Frustration among eleven commuting Pauli strings on five qubits

Each site has a spin ½ with Pauli matrices X, Y, Z, and a string is a product of these. Using the relations among its commuting terms, find the lowest eigenvalue E₀ of
  (a) H = 3Z₁X₂ + 3Z₁Y₃ + 3Z₁Z₄ + Z₁X₅ − X₂Y₃ − 2X₂Z₄ + X₂X₅ + 3Y₃Z₄ − Y₃X₅ + 2Z₄X₅ − X₂Y₃Z₄X₅
  (b) H = 4X₁X₂ − 2X₁X₄ − 3X₁Z₅ + 3X₂X₃ − 5X₂X₄ − 2X₂Z₅ − 2X₃X₄ − 3X₃Z₅ − 2X₄Z₅ + 3X₁X₂X₃Z₅ − 4X₁X₃X₄Z₅
  (c) H = 4Z₁X₂ − 2Z₁Z₃ − 5Z₁X₄ − 4Z₁Z₅ − 2X₂Z₃ + 3X₂X₄ − 5X₂Z₅ + 4Z₃X₄ + 2Z₃Z₅ − 4X₄Z₅ − 5X₂Z₃X₄Z₅
  (d) H = Z₁X₂ − 2Z₁X₃ + Z₁Y₄ − 2Z₁Y₅ − 2X₂X₃ + X₂Y₄ + 2X₂Y₅ + 2X₃Y₄ − 2X₃Y₅ − Y₄Y₅ + 2Z₁X₂X₃Y₄

(a) Give each string the sign that H favours: g₁ = −Z₁X₂, g₂ = −Z₁Y₃, g₃ = −Z₁Z₄, g₄ = −Z₁X₅, g₅ = X₂Y₃, g₆ = X₂Z₄, g₇ = −X₂X₅, g₈ = −Y₃Z₄, g₉ = Y₃X₅, g₁₀ = −Z₄X₅, g₁₁ = X₂Y₃Z₄X₅. With the projectors uₖ = (1 − gₖ)/2,
  H = −21 + 6u₁ + 6u₂ + 6u₃ + 2u₄ + 2u₅ + 4u₆ + 2u₇ + 6u₈ + 2u₉ + 4u₁₀ + 2u₁₁.

Where a product is −1, at least one factor is −1. Among the frustrated products are
  g₁g₄g₇ = (X₂X₅)(−X₂X₅) = −1, so u₁ + u₄ + u₇ ≥ 1
  g₂g₃g₈ = (Y₃Z₄)(−Y₃Z₄) = −1, so u₂ + u₃ + u₈ ≥ 1
  g₅g₁₀g₁₁ = (−X₂Y₃Z₄X₅)(X₂Y₃Z₄X₅) = −1, so u₅ + u₁₀ + u₁₁ ≥ 1
With weights 2, 6 and 2 they add up to 2u₁ + 6u₂ + 6u₃ + 2u₄ + 2u₅ + 2u₇ + 6u₈ + 2u₁₀ + 2u₁₁ ≥ 10. No coefficient exceeds H's, so E₀ ≥ −21 + 10 = −11.

The strings g₁, g₂, g₃ and g₄ are independent, so some state has g₁ = g₃ = 1, g₂ = g₄ = −1. In it
  g₅ = g₁g₂ = −1
  g₆ = g₁g₃ = 1
  g₇ = −g₁g₄ = 1
  g₈ = −g₂g₃ = 1
  g₉ = g₂g₄ = 1
  g₁₀ = −g₃g₄ = 1
  g₁₁ = g₁g₂g₃g₄ = 1
It pays for g₂, g₄ and g₅, and has energy −21 + 6 + 2 + 2 = −11. The bounds meet, so E₀ = −11.

(b) Let g₁ = −X₁X₂, g₂ = X₁X₄, g₃ = X₁Z₅, g₄ = −X₂X₃, g₅ = X₂X₄, g₆ = X₂Z₅, g₇ = X₃X₄, g₈ = X₃Z₅, g₉ = X₄Z₅, g₁₀ = −X₁X₂X₃Z₅, g₁₁ = X₁X₃X₄Z₅. Then
  H = −33 + 8u₁ + 4u₂ + 6u₃ + 6u₄ + 10u₅ + 4u₆ + 4u₇ + 6u₈ + 4u₉ + 6u₁₀ + 8u₁₁.

Among the frustrated products are
  g₁g₂g₅ = (−X₂X₄)(X₂X₄) = −1, so u₁ + u₂ + u₅ ≥ 1
  g₁g₃g₆ = (−X₂Z₅)(X₂Z₅) = −1, so u₁ + u₃ + u₆ ≥ 1
  g₄g₅g₇ = (−X₃X₄)(X₃X₄) = −1, so u₄ + u₅ + u₇ ≥ 1
  g₅g₁₀g₁₁ = (−X₁X₃X₄Z₅)(X₁X₃X₄Z₅) = −1, so u₅ + u₁₀ + u₁₁ ≥ 1
With weights 4, 4, 4 and 2 they add up to 8u₁ + 4u₂ + 4u₃ + 4u₄ + 10u₅ + 4u₆ + 4u₇ + 2u₁₀ + 2u₁₁ ≥ 14, so E₀ ≥ −33 + 14 = −19.

The strings g₁, g₂, g₃ and g₄ are independent, so some state has g₁ = g₂ = g₃ = g₄ = 1. In it
  g₅ = −g₁g₂ = −1
  g₆ = −g₁g₃ = −1
  g₇ = g₁g₂g₄ = 1
  g₈ = g₁g₃g₄ = 1
  g₉ = g₂g₃ = 1
  g₁₀ = g₃g₄ = 1
  g₁₁ = g₁g₂g₃g₄ = 1
It pays for g₅ and g₆, and has energy −33 + 10 + 4 = −19. The bounds meet, so E₀ = −19.

(c) Let g₁ = −Z₁X₂, g₂ = Z₁Z₃, g₃ = Z₁X₄, g₄ = Z₁Z₅, g₅ = X₂Z₃, g₆ = −X₂X₄, g₇ = X₂Z₅, g₈ = −Z₃X₄, g₉ = −Z₃Z₅, g₁₀ = X₄Z₅, g₁₁ = X₂Z₃X₄Z₅. Then
  H = −40 + 8u₁ + 4u₂ + 10u₃ + 8u₄ + 4u₅ + 6u₆ + 10u₇ + 8u₈ + 4u₉ + 8u₁₀ + 10u₁₁.

Among the frustrated products are
  g₁g₂g₅ = (−X₂Z₃)(X₂Z₃) = −1, so u₁ + u₂ + u₅ ≥ 1
  g₁g₄g₇ = (−X₂Z₅)(X₂Z₅) = −1, so u₁ + u₄ + u₇ ≥ 1
  g₇g₈g₁₁ = (−X₂Z₃X₄Z₅)(X₂Z₃X₄Z₅) = −1, so u₇ + u₈ + u₁₁ ≥ 1
With weights 4, 4 and 6 they add up to 8u₁ + 4u₂ + 4u₄ + 4u₅ + 10u₇ + 6u₈ + 6u₁₁ ≥ 14, so E₀ ≥ −40 + 14 = −26.

The strings g₁, g₂, g₃ and g₄ are independent, so some state has g₁ = g₃ = g₄ = 1, g₂ = −1. In it
  g₅ = −g₁g₂ = 1
  g₆ = g₁g₃ = 1
  g₇ = −g₁g₄ = −1
  g₈ = −g₂g₃ = 1
  g₉ = −g₂g₄ = 1
  g₁₀ = g₃g₄ = 1
  g₁₁ = −g₁g₂g₃g₄ = 1
It pays for g₂ and g₇, and has energy −40 + 4 + 10 = −26. The bounds meet, so E₀ = −26.

(d) Let g₁ = −Z₁X₂, g₂ = Z₁X₃, g₃ = −Z₁Y₄, g₄ = Z₁Y₅, g₅ = X₂X₃, g₆ = −X₂Y₄, g₇ = −X₂Y₅, g₈ = −X₃Y₄, g₉ = X₃Y₅, g₁₀ = Y₄Y₅, g₁₁ = −Z₁X₂X₃Y₄. Then
  H = −18 + 2u₁ + 4u₂ + 2u₃ + 4u₄ + 4u₅ + 2u₆ + 4u₇ + 4u₈ + 4u₉ + 2u₁₀ + 4u₁₁.

Among the frustrated products are
  g₁g₈g₁₁ = (Z₁X₂X₃Y₄)(−Z₁X₂X₃Y₄) = −1, so u₁ + u₈ + u₁₁ ≥ 1
  g₃g₄g₁₀ = (−Y₄Y₅)(Y₄Y₅) = −1, so u₃ + u₄ + u₁₀ ≥ 1
  g₅g₇g₉ = (−X₃Y₅)(X₃Y₅) = −1, so u₅ + u₇ + u₉ ≥ 1
With weights 2, 2 and 4 they add up to 2u₁ + 2u₃ + 2u₄ + 4u₅ + 4u₇ + 2u₈ + 4u₉ + 2u₁₀ + 2u₁₁ ≥ 8, so E₀ ≥ −18 + 8 = −10.

The strings g₁, g₂, g₃ and g₄ are independent, so some state has g₁ = −1, g₂ = g₃ = g₄ = 1. In it
  g₅ = −g₁g₂ = 1
  g₆ = −g₁g₃ = 1
  g₇ = g₁g₄ = −1
  g₈ = g₂g₃ = 1
  g₉ = g₂g₄ = 1
  g₁₀ = −g₃g₄ = −1
  g₁₁ = −g₁g₂g₃ = 1
It pays for g₁, g₇ and g₁₀, and has energy −18 + 2 + 4 + 2 = −10. The bounds meet, so E₀ = −10.